The bottom of a frustrated band on an infinite decorated chain of four sites per cell

The operator cᵢ† puts a particle on site i. H is the sum of h over all shifts of the site numbers by multiples of 4. Enclose the lowest one-particle energy E₀ for
  (a) h = (c₁†c₃ − c₁†c₄ − c₂†c₄ − c₃†c₄ + c₃†c₆ + c₄†c₅ + h.c.) + 2c₁†c₁ + c₂†c₂ + c₄†c₄
  (b) h = (c₁†c₃ − c₁†c₄ + c₂†c₄ − c₃†c₄ − c₃†c₆ + c₄†c₅ + h.c.) + c₁†c₁ − c₂†c₂ − c₃†c₃
  (c) h = (2c₁†c₃ + 2c₁†c₄ + 2c₂†c₄ + 2c₃†c₄ − c₃†c₆ − c₄†c₅ + h.c.) + 2c₂†c₂ + c₃†c₃ + 2c₄†c₄
  (d) h = (c₁†c₃ + c₁†c₄ − 2c₂†c₄ − 2c₃†c₄ + c₃†c₆ + c₄†c₅ + h.c.) + 2c₂†c₂ + 2c₃†c₃

Bounds, including intermediate ones, are rounded outwards (lower ones down, upper ones up). Percentages come from the rounded numbers as printed.

(a) For amplitudes that gain a phase z = exp(ik) per cell, H becomes
  [2, 0, 1, −1 + z⁻¹]
  [0, 1, z⁻¹, −1]
  [1, z, 0, −1]
  [−1 + z, −1, −1, 1]
Making every hopping negative can only lower E₀, as replacing ψ by |ψ| shows. The least ratio Hψ/ψ of any positive ψ is then a lower bound (Barta). With all hoppings negative and z = 1, (6, 5, 8, 8) goes to (−12, −11, −19, −17), so E₀ ≥ −19/8 ≥ −2.38.

With the true signs, and x = cos k in [−1, 1], the leading minors of H + 1.5 are
  3.5
  8.75
  7.125
  4x² + 5.5x + 2.3125 ≥ 0.4218, least at x ≈ −0.688
The last is never negative and the others are positive, so by Sylvester's criterion E₀ ≥ −1.5. But det(H + 1.4) = 4x² + 4.72x − 0.3424 is −1.7344 at x = −0.6, so a level lies below −1.4.

Hence −1.5 ≤ E₀ ≤ −1.4, a gap of 4.2% of the upper bound's depth below the spectrum's mean (at 1). Numerically (uncertified) E₀ ≈ −1.4821, so the upper bound has 82% of the slack.

(b) Now H(z) is
  [1, 0, 1, −1 + z⁻¹]
  [0, −1, −z⁻¹, 1]
  [1, −z, −1, −1]
  [−1 + z, 1, −1, 0]
With all hoppings negative and z = 1, (4, 5, 6, 6) goes to (−14, −17, −21, −19), so E₀ ≥ −7/2 = −3.5.

With the true signs, the leading minors of H + 2.8 are
  3.8
  6.84
  6.712
  4x² + 6.48x + 3.2336 ≥ 0.6092, least at x = −0.81
So E₀ ≥ −2.8. But det(H + 2.7) = 4x² + 5.78x + 0.3311 is −1.7549 at x = −0.7, so a level lies below −2.7.

Hence −2.8 ≤ E₀ ≤ −2.7, a gap of 4.1% of the upper bound's depth below the spectrum's mean (at −1/4). Numerically E₀ ≈ −2.7762, so the upper bound has 76% of the slack.

(c) Now H(z) is
  [0, 0, 2, 2 − z⁻¹]
  [0, 2, −z⁻¹, 2]
  [2, −z, 1, 2]
  [2 − z, 2, 2, 2]
With all hoppings negative and z = 1, (9, 4, 7, 8) goes to (−38, −15, −31, −33), so E₀ ≥ −31/7 ≥ −4.43.

With the true signs, the leading minors of H + 2.7 are
  2.7
  12.69
  25.453
  −16x² + 22.36x + 46.1591 ≥ 7.7991, least at x = −1
So E₀ ≥ −2.7. But det(H + 2.6) = −16x² + 20.64x + 35.9776 is −0.6624 at x = −1, so a level lies below −2.6.

Hence −2.7 ≤ E₀ ≤ −2.6, a gap of 2.6% of the upper bound's depth below the spectrum's mean (at 5/4). Numerically E₀ ≈ −2.6084, so the lower bound has 92% of the slack.

(d) Now H(z) is
  [0, 0, 1, 1 + z⁻¹]
  [0, 2, z⁻¹, −2]
  [1, z, 2, −2]
  [1 + z, −2, −2, 0]
With all hoppings negative and z = 1, (5, 4, 4, 7) goes to (−18, −10, −15, −26), so E₀ ≥ −15/4 = −3.75.

With the true signs, the leading minors of H + 3.2 are
  3.2
  16.64
  78.128
  8x² − 43.28x + 44.0096 ≥ 8.7296, least at x = 1
So E₀ ≥ −3.2. But det(H + 3.1) = 8x² − 41.62x + 27.6361 is −5.9839 at x = 1, so a level lies below −3.1.

Hence −3.2 ≤ E₀ ≤ −3.1, a gap of 2.4% of the upper bound's depth below the spectrum's mean (at 1). Numerically E₀ ≈ −3.1421, so the lower bound has 58% of the slack.